Testing a local energy checked on a grid for a Morse-like well

A particle on the line has H = −d²/dx² + V with V = e^(−4x) − 4e^(−3x) (ħ²/2m = 1). E₀ is its lowest energy. Put y = e^(−x) > 0, so that y′ = −y and V = y⁴ − 4y³. Let C be the least value of Hξ/ξ at y = 1/2, 1, 3/2 and 2, where ξ > 0 has −ξ′/ξ = 3 − y². Prove or refute the claim E₀ ≥ C.

Bounds are rounded outwards (lower ones down, upper ones up). Gaps and percentages come from the rounded numbers as printed.

The local energy is y⁴ − 4y³ + 2y² − (y⁴ − 6y² + 9) = −4y³ + 8y² − 9, with the values
  y = 1/2: −1/2 + 2 − 9 = −15/2
  y = 1: −4 + 8 − 9 = −5
  y = 3/2: −27/2 + 18 − 9 = −9/2
  y = 2: −32 + 32 − 9 = −9
so C = −9. But at y = 4 it is −256 + 128 − 9 = −137, which is lower, so Barta's inequality with ξ does not give C.

Take ψ = φ = y^(21/2) e^(−4y), so that ψ′/φ = 4y − 21/2. Averaging over the normalized φ², ⟨yⁿ⁺¹⟩/⟨yⁿ⟩ = (n + 21)/8, so ⟨y⟩ = 21/8, ⟨y²⟩ = 231/32, ⟨y³⟩ = 5313/256 and ⟨y⁴⟩ = 15939/256. Then
  kinetic = ⟨16y² − 84y + 441/4⟩ = 231/2 − 441/2 + 441/4 = 21/4
  potential = ⟨y⁴ − 4y³⟩ = 15939/256 − 5313/64 = −5313/256
and E₀ ≤ 21/4 − 5313/256 = −3969/256 < −15.50. That is less than C, so the claim is false.

A valid lower bound. For real W(x), integrating ‖ψ′ + Wψ‖² by parts gives H = A†A + U, with A = d/dx + W and U = V + W′ − W². As A†A ≥ 0, E₀ ≥ inf U, and a number lies under U if the difference can be written with no negative term. With W = by² + a, U = (1 − b²)y⁴ − 4y³ − (2ab + 2b)y² − a², and inf U is largest near a = 4.20 and b = −0.577. For W = 21/5 − 3y²/5,
  W′ = 6y²/5 and W² = 9y⁴/25 − 126y²/25 + 441/25
  U = 16y⁴/25 − 4y³ + 156y²/25 − 441/25
  U + 18 = 16y⁴/25 − 4y³ + 156y²/25 + 9/25 = (16/25)(y² − 25y/8 − 1/16)² + (7/100)(y − 25/14)² + 47/350 ≥ 0
so E₀ ≥ −18.

So −18.00 ≤ E₀ ≤ −15.50, a gap of 22% of the zero-point energy (11.3). Numerically (uncertified) E₀ ≈ −15.718. On the same scale the lower bound misses it by 20%, and the upper by 1.9%. C = −9 lies above the numerical E₀ by 59% of that scale.